Moment hierarchy for the spin-1/2 XY model in a field on the simplex-decorated diamond lattice, J = (1, 1), h = 1.5

Spins 1/2 with Pauli matrices X, Y, Z sit on the infinite diamond lattice with every site replaced by a fully connected group of sites, one for each of its bonds. Its 3D cell has eight sites (A1 to A8), and A4(1,0,0) is A4 shifted by (1,0,0) cells. Each cell's 16 bonds form two symmetry classes:
class 1, J₁ = 1: A1–A2, A1–A6, A1–A8, A2–A6, A2–A8, A3–A4, A3–A5, A3–A7, A4–A5, A4–A7, A5–A7, A6–A8 (making tetrahedra)
class 2, J₂ = 1: A1–A3, A2–A4(1,0,0), A5–A8(0,0,1), A6–A7(0,1,0) (making dimers)
H = Σ J (XᵢXⱼ + YᵢYⱼ) − h Σ Zᵢ counts each bond once, with h = 1.5. Bound the ground-state energy per site, e.

Bounds and proved ranges are rounded outwards (lower ends down, upper ends up), and a tiny safety margin can shift even round values. Gaps and percentages come from the printed numbers.

Let t₁, t₂ be the means of ⟨XX + YY⟩ over each class and m that of ⟨Z⟩ over the sites. Then e = 1.5 t₁ + 0.5 t₂ − 1.5 m. Averaged over spin rotations about z, a bond has ⟨XX⟩ = ⟨YY⟩ = t/2. Squares give a first bound. Products are symmetrized, so that anticommuting strings cancel, and a string outside H is bounded by ±1.
Call A1 site 0 and A2, A6, A8, A3 sites 1 to 4, with T₁ = X₀X₁+X₀X₂+X₀X₃+Y₀Y₁+Y₀Y₂+Y₀Y₃, T₂ = X₀X₄+Y₀Y₄ and T₃ = Z₀. For V = −1.7 − 0.3 T₁ − 0.3 T₂ + T₃,
  0 ≤ V² = 2.89 + 1.02 T₁ + 1.02 T₂ − 3.4 T₃ + 0.09 T₁² + 0.18 T₁T₂ − 0.6 T₁T₃ + 0.09 T₂² − 0.6 T₂T₃ + T₃².
On average T₁ = 3t₁, T₂ = t₂, T₃ = m, T₁² ≤ 12 + 6t₁, T₁T₂ ≤ 6, T₁T₃ = 0, T₂² ≤ 4, T₂T₃ = 0 and T₃² = 1, so 3.6 t₁ + 1.02 t₂ − 3.4 m ≥ −6.41.
Multiplying by 5/12 gives e ≥ −2.67084 + R, with the remainder R = 0.075 t₂ − 0.08334 m (rounded away from zero). Since t₂ ≥ −2 and m ≤ 1, R ≥ −0.23334. So e ≥ −2.9042.

Any state bounds e from above. These repeat a unit along the given cell vectors, perhaps with commuting or disjoint gates on top, so that interval arithmetic can evaluate them on the infinite lattice.
optimized unit | repeated by | e ≤
eight unentangled spins | (1,0,0) (0,1,0) (0,0,1) | −1.5625 + 10⁻⁶
eight spins with 16 commuting gates exp(−iθSᶻSᶻ), one a bond, in local axes | (1,0,0) (0,1,0) (0,0,1) | −1.6200
one 16-site cluster | (1,0,0) (1,−1,1) (0,1,1) | −1.6244
one 16-site cluster joined by four 4-site gates | (1,0,0) (1,−1,1) (0,1,1) | −1.6558

The matrix ⟨P†Q⟩ over any list of operators is positive semidefinite in every state. A ground state averaged over symmetries keeps its energy, so entries can be equated under translations and 48 point operations, and many vanish or coincide by spin symmetries and time reversal. Optimizing over the remaining entries, or moments, is a semidefinite program, whose dual certificate is verified in interval arithmetic. The list is centred on A1, with 1 included, and reach is the sum of an operator's sites' distances from the centre, in bonds. For example, with A1, A2, A3, A6 as sites 0 to 3, the matrix's real part includes
P \ Q | X₀ | X₁ | X₂ | iZ₀Y₂ | iZ₀Y₃
X₀ | 1 | (1/2)t₁ | (1/2)t₂ | (1/2)t₂ | (1/2)t₁
X₁ | (1/2)t₁ | 1 | ⟨X₁X₂⟩ | 0 | 0
X₂ | (1/2)t₂ | ⟨X₁X₂⟩ | 1 | −⟨Z₀Z₂⟩ | 0
iZ₀Y₂ | (1/2)t₂ | 0 | −⟨Z₀Z₂⟩ | 1 | ⟨X₁X₂⟩
iZ₀Y₃ | (1/2)t₁ | 0 | 0 | ⟨X₁X₂⟩ | 1

rung | operators added (how many) | moments | e ≥ | relative gap to −1.6558 | uncertified t₁, t₂, m | seconds
1 | X, Y, Z to reach 1 (15); H's own bond strings to reach 1 (8) | 10 | −1.8751 | 13% | −0.50, −1.50, 0.25 | <0.1
2 | X, Y, Z to reach 4 (123); H's own bond strings to reach 5 (56) | 192 | −1.8751 | 13% | −0.50, −1.50, 0.25 | 0.2
3 | other Pauli strings on bonds to reach 4 (112) | 409 | −1.7416 | 5.2% | −0.34, −1.00, 0.49 | 0.8
4 | products of spins two steps apart to reach 2 (81) | 640 | −1.7333 | 4.7% | −0.35, −1.02, 0.47 | 1
5 | three-spin products to reach 2 (162) | 1065 | −1.7309 | 4.5% | −0.34, −1.02, 0.47 | 4
6 | other Pauli strings on bonds to reach 5 (196); products of spins two steps apart to reach 3 (135); three-spin products to reach 4 (513) | 2944 | −1.7204 | 3.9% | −0.34, −1.02, 0.47 | 25
Three-spin products live on connected triples.

Starting from rung 5's −1.7309, each group of operators is either dropped or extended by one shell, and the extensions' gains were used to choose rung 6:
operators | e ≥ if dropped | next reach (how many) | moments | e ≥ if extended
X, Y, Z | −1.7345 | 5 (231) | 1603 | −1.7307
H's own bond strings | −1.7329 | 6 (74) | 1164 | −1.7308
other Pauli strings on bonds | −1.7523 | 5 (196) | 1473 | −1.7256
products of spins two steps apart | −1.7359 | 3 (135) | 1228 | −1.7293
three-spin products | −1.7333 | 3 (351) | 1456 | −1.7247
Dropping other Pauli strings on bonds costs most, 0.0214 or 28% of that rung's gap. Of the extensions that were run, that of three-spin products gains most, 0.0062 or 8.3% of that rung's gap.

Rung 6 raises the −2.9042 worked out above to −1.7204, with a separate certificate that isn't printed. So −1.7204 ≤ e ≤ −1.6558, which is 0.0933 to 0.1579 below the unentangled state's −1.5625. Diagonalizing 16 sites with periods (1,0,0) (1,−1,1) (0,1,1) gives an uncertified −1.7500, which the lower bound rules out for the infinite lattice. Minimizing and maximizing a mean under rung 5 and e ≤ −1.6558 bounds it too.
symmetry-averaged mean | rung 6, uncertified | best trial state | proved range
t₁ | −0.342 | −0.296 | −0.482 to −0.207
t₂ | −1.019 | −0.873 | −1.361 to −0.623
m | 0.465 | 0.517 | 0.214 to 0.689
XX on A1–A4 (2 steps) | 0.155 | not run | 0.097 to 0.200
XX on A1–A2(−1,0,0) (3 steps) | −0.136 | not run | −0.213 to 0.113
XX on A1–A4(0,1,0) (3 steps) | −0.049 | not run | −0.243 to 0.200
XX on A1–A2(0,−1,0) (4 steps) | 0.047 | not run | not run
XX on A1–A1(1,0,0) (4 steps) | 0.047 | not run | not run

At other values of h, rung 5 and a state with commuting gates, its repeating unit and angles chosen afresh for each row, give these bounds, beside the rung's uncertified means:
h | e ≥ | e ≤ | relative gap | t₁ | t₂ | m | XX on A1–A4
0 | −1.4452 | −1.2524 | 15% | −0.46 | −1.51 | 0.00 | 0.18
0.5 | −1.4676 | −1.2879 | 14% | −0.48 | −1.40 | 0.10 | 0.17
1 | −1.5503 | −1.4019 | 11% | −0.45 | −1.25 | 0.25 | 0.17
2 | −2.0001 | −1.9999 | 0.010% | −0.27 | −0.81 | 0.60 | 0.13
2.5 | −2.5001 | −2.4999 | 0.0080% | 0.00 | 0.00 | 1.00 | 0.00
3.5 | −3.5001 | −3.4999 | 0.0057% | 0.00 | 0.00 | 1.00 | 0.00